Two-dimensional H in a strip of width 3 and in an electric field of 0.25, odd in x: a moment bootstrap for the energy, and which identities to add

An electron moves in the xz plane at distance r from a nucleus of charge 1 fixed at the origin. An electric field of 0.25 is parallel to z. A hard wall confines it to −1 ≤ z ≤ 2. E is the lowest level that is odd in x. In atomic units
  H = −∇²/2 + V, with V = z/4 − 1/r.
A large variational calculation gives E ≈ 0.305572 (computed). The task is to prove a lower bound without a basis set.

The configurations are |z| ≤ r with −1 ≤ z ≤ 2. The lowest state is unique and has no nodes beyond those that its symmetry forces, so it is χ times a function of r and z, where χ = x. As ∇²χ = 0, ∇²(χf) = χΔf, where Δf = ∇²f + 2∇χ·∇f/χ. Then
  |∇r|² = 1, |∇z|² = 1, ∇r·∇z = z/r, Δr = 3/r, Δz = 0.

Let ψ be the lowest state, ⟨X⟩ the mean of X with weight |ψ|², and g = ∇ ln(ψ/χ). For any function f, ⟨f(H − E)⟩ = 0, which after integrating by parts reads
  ⟨f|g|²/2 + f(V − E) − Δf/4⟩ = 0.
For any vector field Y, integrating by parts gives
  ⟨Y·g + div Y/2⟩ = 0,
where div includes the weight |χ|², so that div(h∇v) = ∇h·∇v + hΔv. Here Y and ∇f must stay bounded near the charges, have no jumps, and grow at most like a power, so that no boundary term is left. The bootstrap keeps a few of these identities, forgets that they come from a wave function, and allows any probability distribution of the configuration and of g that satisfies them. The bound is the lowest energy of any allowed distribution. An identity that this distribution already satisfies can't improve it alone. One that it violates may not either, if other distributions tie with it. To prove a bound, add the identities with multipliers, so that f and Y become sums. Completing the square in g gives
  ⟨f(V − E) − Δf/4 + div Y/2 − |Y|²/(2f)⟩ ≤ 0, provided that f ≥ 0.
So if the function in these brackets is nowhere negative with E₀ in place of E, then (E − E₀)⟨f⟩ ≥ 0, and E ≥ E₀. “Proved” means that this was verified rigorously for all configurations by Bernstein subdivision. Proved bounds are rounded down, and the gaps and their percentages come from the bounds and E as printed. Limits are for ε → 0⁺, and a vanishing probability can still add to a mean that is large there. The distributions are rounded, so they meet even the kept identities only to within about 3% of their terms.

Each round scans a list of 28 simple identities for single additions, taking each f with its matching Y. It also looks for groups, by adding all the identities up to some degree and, if they gain, dropping the least useful in turn. It sets aside additions that gain too little, are numerically doubtful, or would bring more than 6 new identities or 17 in all. Of the rest it keeps the one with the largest estimate of ln(old gap/new gap)/(n + 1), even if another has a better bound. Here n is the number of identities added, and the gap is to the computed E. Any other additions shown are picked afterwards, and only if their bounds are worse and don't nearly tie. The tests on the distributions also come afterwards, and play no part in the choice.

Start with (1) and (2):
  (1) f = 1: ⟨|g|²⟩/2 + ⟨z⟩/4 − ⟨1/r⟩ − E = 0.
  (2) Y = ∇r: ⟨∇r·g⟩ + 3⟨1/r⟩/2 = 0.
With f = 1 and Y = 0.67∇r, E ≥ −0.48 is proved, which leaves a gap of 0.79 to the computed E.
The allowed distribution with the lowest energy is about this one (computed), which no wave function has:
  probability 0.83 at r = 3, z = −1 (at the wall, at 109° to +z), with g = −0.67∇r
  probability 0.17 at r = 1, z = −1 (at the wall, along −z), with g = −0.67∇r

Round 1. Some of the candidate identities, tested on this distribution with E = −0.48:
  (3) Y = ∇z: ⟨∇z·g⟩ = 0.
    Here the left side is 0.299.
  (4) Y = z³∇r: ⟨z³∇r·g⟩ + 3⟨z³/r⟩ = 0.
    Here the left side is 0.67 − 1.34 ≈ −0.67.
  (5) f = z³: ⟨z³|g|²⟩/2 − 3⟨z⟩/2 − ⟨z³/r⟩ + ⟨z⁴⟩/4 − E⟨z³⟩ = 0.
    Here the left side is −0.22 + 1.50 + 0.45 + 0.25 − 0.48 ≈ 1.50.
  (6) f = z: ⟨z|g|²⟩/2 + ⟨z²⟩/4 − ⟨z/r⟩ − E⟨z⟩ = 0.
    Here the left side is −0.224 + 0.250 + 0.447 − 0.480 ≈ −0.007.
  (7) Y = z∇r: ⟨z∇r·g⟩ + 2⟨z/r⟩ = 0.
    Here the left side is 0.670 − 0.893 ≈ −0.223.
  (8) Y = z∇z: ⟨z∇z·g⟩ + 1/2 = 0.
    Here the left side is −0.299 + 0.500 ≈ 0.201.
Adding identities to those kept so far would give (computed):
  (3): no gain (meaning under about 1% of what is left to gain)
  (4) and (5): E ≥ −0.22
  (6) and (7): E ≥ −0.44
  (8): E ≥ −0.46
Keep (4) and (5). Leaving one of them out would give, for example (computed):
  (4) alone: no gain
  (5) alone: E ≥ −0.27
With f = 1 + 0.17z³ and Y = (0.67 + 0.06z³)∇r, E ≥ −0.23 is proved, which leaves a gap of 0.54.
The allowed distribution with the lowest energy is about this one (computed), which no wave function has:
  probability 0.89 at r = 2, z = 0 (at 90° to +z), with g = −0.67∇r
  probability 0.11 at r = 1/ε, z = 0 (far away, at 90° to +z), with g = −0.67∇r

Round 2. Some of the candidate identities, tested on this distribution with E = −0.23:
  (9) f = rz: ⟨rz|g|²⟩/2 − 5⟨z/r⟩/4 − ⟨z⟩ + ⟨rz²⟩/4 − E⟨rz⟩ = 0.
    Here the left side is 0 + 0 + 0 + 0 + 0 ≈ 0.00.
  (10) Y = rz∇r: ⟨rz∇r·g⟩ + 5⟨z⟩/2 = 0.
    Here the left side is 0 + 0 ≈ 0.00.
  (6) as above.
    Here the left side is 0 + 0 + 0 + 0 ≈ 0.00.
  (7) as above.
    Here the left side is 0 + 0 ≈ 0.00.
  (11) f = z²: ⟨z²|g|²⟩/2 − 1/2 − ⟨z²/r⟩ + ⟨z³⟩/4 − E⟨z²⟩ = 0.
    Here the left side is 0 − 0.500 + 0 + 0 + 0 ≈ −0.500.
  (12) Y = z²∇r: ⟨z²∇r·g⟩ + 5⟨z²/r⟩/2 = 0.
    Here the left side is 0 + 0 ≈ 0.00.
  (3) as above.
    Here the left side is 0.00.
Adding identities to those kept so far would give (computed):
  (9) and (10): no gain
  (6), (7), (11) and (12): E ≥ 0.01
  (3): no gain
  (6) and (7): no gain
Keep (6), (7), (11) and (12). Leaving one of them out would give, for example (computed):
  (6), (7) and (11) alone: E ≥ −0.10
  (6), (7) and (12) alone: no gain
With f = 1 + 0.3z − 0.47z² + 0.128z³ and Y = (0.667 + 0.15z − 0.2z² + 0.05z³)∇r, E ≥ 0 is proved, which leaves a gap of 0.31.
One more round was tried, but did not end in a better proved bound.

With 8 identities, the gap is 39% of the first one.